Magnetization steps of spins 3/2 on a triply bridged pair of tetrahedra

All 8 sites have spin s = 3/2. H = Σ J Sᵢ·Sⱼ over 15 bonds:
J = 1 on 1–2, 1–3, 1–4, 2–3, 2–4, 2–7, 3–4, 3–6, 4–5, 5–6, 5–7, 5–8, 6–7, 6–8, 7–8
Bound the lowest energy E(S) of each total spin. With M the total Sᶻ, which M are provably the ground state's in H − hM?

Bounds on E(S) are rounded outwards (lower ones down, upper ones up). Gaps, steps and percentages come from the printed numbers.

The polarized state has E(12) = 15×2.25 = 33.75. A magnon Σ uᵢS⁻ᵢ lowers this by ε if εuᵢ = Σⱼ J sⱼ(uᵢ − uⱼ). Here Σⱼ J sⱼ is 4.5 on {1,8} and 6 on {2…7}, which leads to ε(ε − 6)³(ε − 9)²(ε² − 9ε + 27/2) = 0. The largest ε is 9 (2-fold). With each spin split into 2s spins 1/2, magnons are bosons whose hard cores and SᶻSᶻ repulsion (J > 0) only raise the energy, so E(12 − k) ≥ 33.75 − 9k, and ε is the saturation field. A mode with this ε has u = 1 on {2,6} and −1 on {3,7}, and 0 elsewhere.

For S = 3, split H − 2M into solvable pieces, whose minima add up to a lower bound. S(A) sums the spins on the sites A, and a ⊗ b → c gives the sizes of two spins and of their sum. M′ is a piece's own M:
  S₂·S₇ is least at 3/2 ⊗ 3/2 → 0: −3.75; likewise S₃·S₆ and S₄·S₅
  0.5 S(1,2,3,4)² − 2M′ is least at spin 1: 0.5×2 − 2×1 = −1; likewise S(5,6,7,8)²
The pieces' fields total 2 on every site. Subtract the squares' s(s+1) terms, 15. The sum is −3×3.75 − 2×1 − 15 = −28.25, so at M = S, E(S) ≥ −28.25 + 2S.

A moment bound minimizes ⟨H⟩ requiring only ⟨O†O⟩ ≥ 0 for spin polynomials O of a given degree (at degree 3, scalars and vectors on connected sites), and that S² acts as S(S+1) in the moments used. From degree 2 it also uses two facts about a sector's lowest state: ⟨[H, Sᵢ·Sⱼ×Sₖ]⟩ = 0, and ⟨[O, [H, O]]⟩ ≥ 0 for O = Σ c Sᵢ·Sⱼ. At S = 3 the sizes are 6 (<0.1 s), 59 (<0.1 s) and 305 (0.3 s) moments. Certified bounds on E(S), with the pieces retuned for each S:
S | multiplets | magnons ≥ | pieces ≥ | degree 1 ≥ | degree 2 ≥ | degree 3 ≥ | trial ≤
11 | 7 | 24.750 | 24.750 | 16.417 | 24.494 | 24.749 | 24.750
10 | 28 | 15.750 | 15.750 | 8.543 | 16.092 | 16.389 | 16.523
9 | 84 | 6.750 | 7.750 | 1.502 | 8.534 | 8.886 | 8.990
8 | 202 | −2.250 | 0.750 | −4.705 | 1.818 | 2.209 | 2.436
7 | 406 | −11.250 | −5.250 | −10.078 | −4.056 | −3.659 | −3.405
6 | 700 | −20.250 | −11.250 | −14.617 | −9.103 | −8.718 | −8.527
5 | 1044 | −29.250 | −15.250 | −18.322 | −13.320 | −12.963 | −12.677
4 | 1351 | −38.250 | −19.250 | −21.191 | −16.697 | −16.376 | −16.144
3 | 1505 | −47.250 | −22.250 | −23.251 | −19.201 | −18.885 | −18.783
2 | 1400 | −56.250 | −24.250 | −24.751 | −20.815 | −20.506 | −20.395
1 | 1000 | −65.250 | −25.250 | −25.751 | −21.807 | −21.532 | −21.424
0 | 364 | −74.250 | −26.250 | −26.251 | −22.283 | −22.004 | −21.918

Relative to the spectrum's width, about 33.75 + 21.918 = 55.668, the worst gaps to the trial energies are 94% for magnons (at S = 0), 7.8% for pieces (at S = 0), 15% for degree 1 (at S = 11), 1.2% for degree 2 (at S = 7) and 0.51% for degree 3 (at S = 5).

M = S is lowest wherever its trial energy − hS is below the lower bound − hS′ of every other spin S′. That proves these steps below saturation:
  M = 0 between h = 0 and −21.532 + 21.918 = 0.386
  M = 1 between h = −21.424 + 22.004 = 0.58 and −20.506 + 21.424 = 0.918
  M = 2 between h = −20.395 + 21.532 = 1.137 and −18.885 + 20.395 = 1.51
  M = 3 between h = −18.783 + 20.506 = 1.723 and −16.376 + 18.783 = 2.407
  M = 4 between h = −16.144 + 18.885 = 2.741 and −12.963 + 16.144 = 3.181
  M = 5 between h = −12.677 + 16.376 = 3.699 and −8.718 + 12.677 = 3.959
  M = 6 between h = −8.527 + 12.963 = 4.436 and −3.659 + 8.527 = 4.868
  M = 7 between h = −3.405 + 8.718 = 5.313 and 2.209 + 3.405 = 5.614
  M = 8 between h = 2.436 + 3.659 = 6.095 and 8.886 − 2.436 = 6.45
  M = 9 between h = 8.99 − 2.209 = 6.781 and 16.389 − 8.99 = 7.399
  M = 10 between h = 16.523 − 8.886 = 7.637 and 24.75 − 16.523 = 8.227
  M = 11 between h = 24.75 − 16.389 = 8.361 and 33.75 − 24.75 = 9
The widest of these, at 1/4 of the full M, spans 7.6% of the saturation field.